Weighted clusters for the spin-1/2 ring-exchange model on a modulated triangular lattice, J = (0.3, 0.8, 1), K = 0.5

Spins 1/2 sit on an infinite triangular lattice with a periodic pattern of couplings. Its 2D cell has four sites (A1 to A3, B), and B(1,−1) is B shifted by (1,−1) cells. Each cell's twelve bonds form three symmetry classes:
class 1, J₁ = 0.3: A1–B, A2–B(1,−1), A3–B (making three-arm stars)
class 2, J₂ = 0.8: A1–A2, A1–A2(0,1), A1–A3(1,0), A1–A3(0,1), A2–A3, A2–A3(1,0) (making a connected net)
class 3, J₃ = 1: A1–B(1,0), A2–B, A3–B(0,−1) (making three-arm stars)
H = Σ J Sᵢ·Sⱼ + K Σ R counts each bond once, with K = 0.5 and ħ = 1. Each cell has a term R on the rings A1–A2–B–A3(0,1), A1–A2(0,1)–A3(1,1)–B(1,0) and A1–A3(1,0)–A2(1,0)–B(1,0). It is the cyclic permutation of the four spins plus its inverse. Bound the ground-state energy per site, e.

Bounds are rounded outwards (lower ones down, upper ones up). Unless stated otherwise, gaps and percentages come from the printed numbers.

Let c₁, c₂, c₃ be the means of ⟨S·S⟩ over each class and r that of ⟨R⟩ over the rings. Then e = 0.225 c₁ + 1.2 c₂ + 0.75 c₃ + 0.375 r. One bond has S·S = −3/4, 1/4 at total spin 0, 1, with levels −0.225, 0.075 in class 1; −0.6, 0.2 in class 2; −0.75, 0.25 in class 3. R lies between −2 and 2. Term by term, e ≥ −(3/4) × 0.225 − (3/2) × 0.6 − (3/4) × 0.75 − (3/4) × 1 > −2.3813.

Any state bounds e from above. These repeat a unit along the given cell vectors, perhaps with commuting or disjoint gates on top, so that interval arithmetic can evaluate them on the infinite lattice.
optimized unit | repeated by | e ≤
twelve unentangled spins | (1,1) (1,−2) | −0.3140
one 16-site cluster | (2,0) (0,2) | −0.6194
one 16-site cluster joined by three 4-site gates | (2,0) (0,2) | −0.6471

For Anderson's cluster bound, spread one cell's total couplings, 0.9 for c₁, 4.8 for c₂, 3 for c₃ and 1.5 for r, over the matching terms in a cluster, to make an operator W. Averaged over its symmetry copies, ⟨W⟩ = 4e in the ground state, so e ≥ λ/4 for its lowest eigenvalue λ. The weights can be tuned, and other terms added with weights that cancel over equivalent places, since neither changes that average. These are five of 46 clusters tried with tuned weights, each the best trade-off of bound and simplicity in its size range, except V, picked as a weaker contrast:
I, A1 with three of its six neighbours and two further sites: A1, B(1,0), A2(0,1), A3(1,0), A2(1,0), A3(1,1)
II, a triangle with five of its nine neighbours: A1, A2, B, A3, A3(0,1), A1(−1,0), A2(−1,1), A3(1,0)
III, a triangle with eight of its nine neighbours: A1, A2, B, A3, A3(1,0), A1(0,−1), B(1,−1), A3(0,1), A1(−1,0), A2(−1,1), B(1,0)
IV, a class-1 bond with seven of its eight neighbours and four further sites: A1, B, A1(−1,0), A2, A3(0,1), A3, A2(−1,1), A2(0,1), A3(1,0), A1(0,−1), A1(−1,1), B(0,1), B(1,−1)
V, B with its six neighbours and six further sites: B, A1, A3, A2(−1,1), A2, A1(−1,0), A3(0,1), A1(0,−1), A2(−1,0), A2(0,1), A3(1,0), A1(−1,1), A3(−1,1)

The table has certified lower bounds on e, with the number of free weights in brackets. The gap is from a row's best bound to the best trial state's energy, relative to 0.7409, that state's depth below the infinite-temperature energy 0.09375.
cluster | sites | bonds by class | equal weights | tuned weights | added pair terms | added four-site terms | gap | seconds
I | 6 | 2+4+3 | −1.0958 | −1.0763 (2) | −1.0763 (3) | −0.9831 (9) | 45% | <0.1
II | 8 | 3+8+3 | −0.9727 | −0.9321 (13) | −0.9280 (20) | −0.9164 (103) | 36% | 0.3
III | 11 | 5+10+6 | −0.9453 | −0.8528 (21) | −0.8340 (43) | not run | 25% | 2
IV | 13 | 5+14+7 | −0.9211 | −0.8257 (13) | −0.8146 (27) | not run | 23% | 3
V | 13 | 3+18+3 | −0.9672 | −0.8940 (2) | −0.8885 (5) | −0.8820 (14) | 32% | 3
On IV, tuned weights close 35% of the gap from −0.9211 and added pair terms 4.1%. The 11 sites of III beat the 13 of V by 0.048.

Number the sites of IV from 1 to 13. Each row's terms share its weight evenly.
for | terms | equal weight | mean in a ground state of that W | tuned weight
c₁ | 1–2 | 0.18 | −0.013 | 0.04
c₁ | 2–6, 2–7 | 0.36 | 0.029 | 0.28
c₁ | 4–13, 5–12 | 0.36 | 0.127 | 0.58
c₂ | 1–4, 1–5 | 24/35 | −0.139 | 1.22
c₂ | 1–8, 1–9 | 24/35 | −0.309 | 0.21
c₂ | 3–6, 3–7 | 24/35 | −0.277 | 0.56
c₂ | 4–6, 5–7 | 24/35 | −0.172 | 1.07
c₂ | 4–9, 5–8 | 24/35 | −0.025 | 0.92
c₂ | 4–10, 5–11 | 24/35 | −0.053 | 0.79
c₂ | 6–10, 7–11 | 24/35 | −0.164 | 0.03
c₃ | 2–3 | 3/7 | −0.126 | 0.6
c₃ | 2–4, 2–5 | 6/7 | −0.207 | 2.32
c₃ | 8–12, 9–13 | 6/7 | −0.391 | 0.04
c₃ | 10–13, 11–12 | 6/7 | −0.479 | 0.04
r | 1–4–2–5 | 0.3 | −0.920 | 0.41
r | 3–6–4–2, 3–7–5–2 | 0.6 | −1.493 | 0.68
r | 10–4–9–13, 11–5–8–12 | 0.6 | −1.348 | 0.41
Equal weights let c₂ be −0.309 on 1–8 but −0.025 on the equivalent 4–9. Tuning gives these two terms the weights 0.11 and 0.46, and both means become −0.150 in a mixture of the tuned W's lowest states. For total Sᶻ = 1/2, 3/2, 5/2, 7/2, 9/2, W's lowest levels are −3.3027, −3.3016, −3.2531, −3.1652, −2.6687, and no other sector goes below the least of them. With these rounded weights, interval Cholesky factorization proves W ≥ −3.3028, so e ≥ −0.8257.

That optimum still tells apart operators that the lattice makes equivalent. Added terms equalize the sets (a), (b) and (c) in turn, each the best of up to four tried, using six of the 14 further free weights.
set | added terms | mean just before its turn | weight
(a) | S·S on 1–3 | −0.276 | −0.33
(a) | S·S on 4–7, 5–6 | −0.124 | 0.33
(b) | S·S on 1–10, 1–11 | −0.074 | −0.048
(b) | S·S on 3–10, 3–11 | −0.073 | −0.096
(b) | S·S on 4–8, 5–9 | 0.008 | 0.119
(b) | S·S on 6–9, 7–8 | −0.009 | 0.025
(c) | S·S on 1–6, 1–7 | −0.015 | −0.004
(c) | S·S on 6–7 | −0.033 | −0.025
(c) | S·S on 8–9 | 0.079 | 0.029
The 17 earlier weights are now 0.236, 0.077, 0.587, 1.541, 0.062, 0.26, 1.021, 0.94, 0.929, 0.047, 0.412, 2.497, 0.038, 0.053, 0.419, 0.647, 0.434. With this rounding, W ≥ −3.2641, so e ≥ −0.8161, a gain of 0.0096. With unrounded weights, the three steps bring 81%, 14% and 5% of the gain. The table's −0.8146 comes from a separate certificate, with all 27 free weights tuned to seven decimals.

The best lower bound is the table's entry for IV with added pair terms, whose certificate isn't printed. So −0.8146 ≤ e ≤ −0.6471, which is 0.3331 to 0.5006 below the unentangled state's −0.3140. Diagonalizing 20 sites with periods (2,−3) (1,1) gives an uncertified −0.7016.
uncertified mean | optimum of cluster IV | best trial state | difference × coefficient in e
c₁ | 0.0669 | 0.0845 | 0.0040
c₂ | −0.1399 | −0.1140 | 0.0311
c₃ | −0.2667 | −0.2882 | −0.0161
r | −1.2309 | −0.8352 | 0.1484
The last column adds up to 0.1674, which differs from cluster IV's gap of 0.1675 owing to rounding.

Retuning cluster IV, without added terms, at other values of K gives these bounds, beside its uncertified means:
K | e ≥ | c₁ | c₂ | c₃ | r
−0.1 | −0.5559 | 0.06 | −0.20 | −0.38 | 0.59
0.1 | −0.5197 | 0.12 | −0.20 | −0.39 | −0.21
0.3 | −0.6480 | 0.10 | −0.17 | −0.28 | −1.12
0.7 | −1.0147 | 0.06 | −0.13 | −0.26 | −1.28
0.9 | −1.2097 | 0.03 | −0.11 | −0.25 | −1.32
1.3 | −1.6143 | −0.01 | −0.09 | −0.24 | −1.36
Used as a trial state at another K, the original ground state has energy e + (0.75 r)(K − 0.5), which can't be below that row's bound. Since e ≤ −0.6471, K = 1.3 gives r ≥ (−1.6143 + 0.6471)/0.6 ≥ −1.612 and K = 0.1 gives r ≤ (−0.5197 + 0.6471)/(−0.3) ≤ −0.424.